A bulk donor with Weyl spin–orbit coupling, in a Zeeman field

In effective atomic units, H = ½p² + 1.5σ·p − 0.05σ_z − 1/r, with Pauli matrices σ. Enclose E, the second level with J_z = L_z + σ_z/2 = 1/2, in the 3D continuum.

Bounds are rounded outwards (lower ones down, upper ones up). Gaps and percentages come from the printed numbers.

Without the attraction, H₀ has the lowest band ½p² − √((1.5p_x)² + (1.5p_y)² + (1.5p_z − 0.05)²). At its minimum the spin lies along the field, and the energy is E₀ = −1.5²/2 − 0.05 = −1.175.

Giving 0.125p² to the attraction puts its second level in this sector, n = 2, at −0.125/0.25. Then the band of H₀ − 0.125p² starts at −1.5²/1.5 − 0.05 = −1.55. Together, E ≥ −2.0500.

To prove E ≥ ε, show that H − ε has at most one negative eigenvalue. For a share t of the kinetic energy, write H − ε = [t(p² + λ²)/2 − 1/r] + W. The bracket is diagonal in the Sturmians, which are Coulomb functions with the common exponent λ and ⟨1/r⟩ = 1, here times i^ℓ. Its entries are tλn − 1, with n = radial nodes + ℓ + 1, so only the first few are negative. If W ≥ 0, then W ≥ WP(PWP)⁻¹PW for any projector P (Aronszajn), and with P on a few Sturmians that leaves a finite matrix.

Now P takes all Sturmians with n ≤ N. The upper bound is Rayleigh–Ritz's in the same shells, with its own λ, and both are checked in interval arithmetic.
N | functions | λ | t | lower | upper | gap/binding | seconds, given λ
2 | 4 | 1.9 | 0.22 | −1.89 | −0.1 | 3.3 | 0.009
3 | 9 | 1.9 | 0.194 | −1.798 | −1.59 | 0.39 | 0.01
5 | 25 | 1.9 | 0.174 | −1.728 | −1.699 | 0.054 | 0.01
7 | 49 | 1.9 | 0.17 | −1.7146 | −1.7110 | 0.0067 | 0.01
10 | 100 | 1.9 | 0.17 | −1.712805 | −1.712681 | 2.3e-4 | 0.02
14 | 196 | 1.9 | 0.17 | −1.71274775 | −1.71274668 | 2.0e-6 | 0.04
20 | 400 | 1.9 | 0.17 | −1.71274726652 | −1.71274726579 | 1.4e-9 | 0.2
The binding energy obeys 0.53774726579 ≤ E₀ − E ≤ 0.53774726652, and relative gaps use its lower end. The earlier lower bound falls short of the best upper one by 63% (shared kinetic energy).

Keeping only the lowest angular momenta, at N = 10 and the same λ, with t searched afresh:
max ℓ | its weight in ψ at N = 20 (uncertified) | lower | upper
0 | 0.0011 | −2.08 | −0.1
1 | 0.5171 | −1.87 | −1.46
2 | 0.4744 | −1.7172 | −1.7099
3 | 0.0073 | −1.712815 | −1.712654
4 | 5.0e-5 | −1.712805 | −1.712680

The best Ritz function's moments (uncertified) are ⟨1/r⟩ ≈ 0.726, ⟨r⟩ ≈ 1.62, ⟨σ·p⟩ ≈ −1.79 and ⟨σ_z⟩ ≈ 0.187.

Other levels, bounded the same way:
sector | level | lower | upper | level − E ≥ | ≤
J_z = −1/2 | 1 | −2.26135 | −2.26133 | −0.54861 | −0.54858
J_z = 3/2 | 1 | −1.72040 | −1.72035 | −0.00766 | −0.00760
J_z = −3/2 | 1 | −1.69673 | −1.69668 | 0.01601 | 0.01607
J_z = 1/2 | 1 | −2.30516 | −2.30514 | −0.59242 | −0.59239

Varying the Zeeman field:
Zeeman field | E₀ | binding at least | at most
0 | −1.125 | 0.58107 | 0.58108
0.025 | −1.15 | 0.55874 | 0.55875
0.05 | −1.175 | 0.53774 | 0.53775
0.1 | −1.225 | 0.49965 | 0.49966
0.2 | −1.325 | 0.43759 | 0.43760